Consistent marginals for the spin-2 XX chain with a three-spin term

Each site n ∈ ℤ has a spin Sₙ of length 2 (ħ = 1), and

H = Σₙ [SˣₙSˣₙ₊₁ + SʸₙSʸₙ₊₁ + 0.25 (SˣₙSᶻₙ₊₁Sˣₙ₊₂ + SʸₙSᶻₙ₊₁Sʸₙ₊₂)].

Bound the ground-state energy per site, e, by requiring a cluster's density matrix to look translation invariant.

Gaps and percentages come from the printed, rounded numbers, unless stated otherwise.

On S₁S₂S₃, sharing each term equally among its copies gives

K = (1/2) (Sˣ₁Sˣ₂ + Sʸ₁Sʸ₂ + Sˣ₂Sˣ₃ + Sʸ₂Sʸ₃) + (1/4) (Sˣ₁Sᶻ₂Sˣ₃ + Sʸ₁Sᶻ₂Sʸ₃),

whose translates add up to H. The lowest sectors of K begin at −4.846 for total Sᶻ = −2 (15 states), −4.973 for −1 (18) and −4.792 for 0 (19). So e ≥ −4.973 (bounds are verified and rounded outwards). Averaged over translations, the true state has the same reduced density matrix (marginal) on S₁S₂ and S₂S₃, and minimizing ⟨K⟩ under that condition raises the bound to −4.738. To see what matters, each row below requires one more operator to have the same mean on all its copies in the cluster. Each was picked for its gain and simplicity, from up to 13 tried at that step.

operator | copies' means in the previous optimal density matrix | e ≥ | part of the full gain so far
Sᶻₙ | −0.05, −0.90, −0.05 | −4.755 | 93%
(Sᶻₙ)² | 1.08, 1.23, 1.08 | −4.742 | 98%

The multipliers of these conditions add terms that cancel between translates. Rounded, they give the certificate

K′ = 0.5 (Sˣ₁Sˣ₂ + Sʸ₁Sʸ₂) + 0.5 (Sˣ₂Sˣ₃ + Sʸ₂Sʸ₃) + 0.25 (Sˣ₁Sᶻ₂Sˣ₃ + Sʸ₁Sᶻ₂Sʸ₃) + 0.15 Sᶻ₁ − 0.3 Sᶻ₂ + 0.15 Sᶻ₃ − 0.1 (Sᶻ₁)² + 0.2 (Sᶻ₂)² − 0.1 (Sᶻ₃)².

The lowest sectors of K′ begin at −4.751 for total Sᶻ = −2, −4.736 for −1 and −4.500 for 0. So e ≥ −4.751. The last row's −4.742 uses the multipliers before rounding, and the full −4.738 uses all the conditions, in separate certificates.

On S₁…S₄, equal shares give −4.7281, and equal marginals on S₁S₂S₃ and S₂S₃S₄ give −4.6299.

operator | copies' means in the previous optimal density matrix | e ≥ | part of the full gain so far | lost if only this row is dropped (from unrounded values)
(Sᶻₙ)³ | 0.21, −1.55, −1.55, 0.21 | −4.6535 | 76% | 0.6%
SˣₙSˣₙ₊₁ + SʸₙSʸₙ₊₁ | −4.10, −3.94, −4.10 | −4.6410 | 89% | 0.8%
(Sᶻₙ)² | 1.06, 1.16, 1.16, 1.06 | −4.6331 | 97% | 7%
SᶻₙSᶻₙ₊₁ | −0.115, −0.104, −0.115 | −4.6310 | 99% | 2%

Rounded, the multipliers of these conditions give

K″ = 0.49 (Sˣ₁Sˣ₂ + Sʸ₁Sʸ₂) + 0.02 (Sˣ₂Sˣ₃ + Sʸ₂Sʸ₃) + 0.49 (Sˣ₃Sˣ₄ + Sʸ₃Sʸ₄) + 0.125 (Sˣ₁Sᶻ₂Sˣ₃ + Sʸ₁Sᶻ₂Sʸ₃) + 0.125 (Sˣ₂Sᶻ₃Sˣ₄ + Sʸ₂Sᶻ₃Sʸ₄) − 0.02 (Sᶻ₁)³ + 0.02 (Sᶻ₂)³ + 0.02 (Sᶻ₃)³ − 0.02 (Sᶻ₄)³ − 0.18 (Sᶻ₁)² + 0.18 (Sᶻ₂)² + 0.18 (Sᶻ₃)² − 0.18 (Sᶻ₄)² − 0.24 Sᶻ₁Sᶻ₂ + 0.48 Sᶻ₂Sᶻ₃ − 0.24 Sᶻ₃Sᶻ₄.

The lowest sectors of K″ begin at −4.556 for total Sᶻ = −3, −4.6311 for −2 and −4.614 for −1. So e ≥ −4.6311. The last row's −4.6310 uses the multipliers before rounding, and the full −4.6299 uses all the conditions, in separate certificates.

Matrix-product states of bond dimension χ give e ≤ −4.449 (χ = 2), −4.478 (χ = 4) and −4.483 (χ = 8 to 32). The best product state found has −4.225, so the correlation energy is about 0.258. The table's three lower bounds impose no condition, equal means for the terms of H, and equal marginals. The gap from the third to −4.483 is given relative to the correlation energy.

cluster | states | no condition | terms of H | marginals | gap | time
S₁S₂S₃ | 125 | −4.973 | −4.973 | −4.738 | 99% | 0.1 s
S₁…S₄ | 625 | −4.7281 | −4.686 | −4.6299 | 57% | 0.6 s

Hence −4.6299 ≤ e ≤ −4.483. The lower bound comes from the marginals on S₁…S₄, by a separate certificate that is not printed. On S₁…S₄, operators outside H close 28% of the gap left at −4.686.

uncertified mean | optimum on 3 spins | on 4 | trial state
SˣₙSˣₙ₊₁ + SʸₙSʸₙ₊₁ | −4.105 | −4.036 | −3.995
SˣₙSᶻₙ₊₁Sˣₙ₊₂ + SʸₙSᶻₙ₊₁Sʸₙ₊₂ | −2.529 | −2.374 | −1.954
Sᶻₙ | −0.488 | −0.500 | −0.446
(Sᶻₙ)² | 1.124 | 1.129 | 1.118

The optimum has entropy 1.00 bits on S₁S₂S₃ but 2.00 on S₁S₂, a drop that no translation-invariant state can have. On S₁…S₄ the drop is 1.9 bits.

With coefficient g on O = SˣₙSᶻₙ₊₁Sˣₙ₊₂ + SʸₙSᶻₙ₊₁Sʸₙ₊₂, equal marginals within S₁S₂S₃ and freshly optimized trial states with χ ≤ 16 give:

g | e ≥ | e ≤ | product state | gap | ⟨O⟩ at the optimum | in the trial state
0.125 | −4.500 | −4.287 | −4.061 | 94% | −1.810 | −1.133
0.25 | −4.738 | −4.483 | −4.225 | 99% | −2.529 | −1.954
0.375 | −5.143 | −4.762 | −4.461 | 127% | −3.347 | −2.465
0.5 | −5.563 | −5.092 | −4.741 | 134% | −3.368 | −2.780
0.75 | −6.429 | −5.834 | −5.376 | 130% | −3.725 | −3.118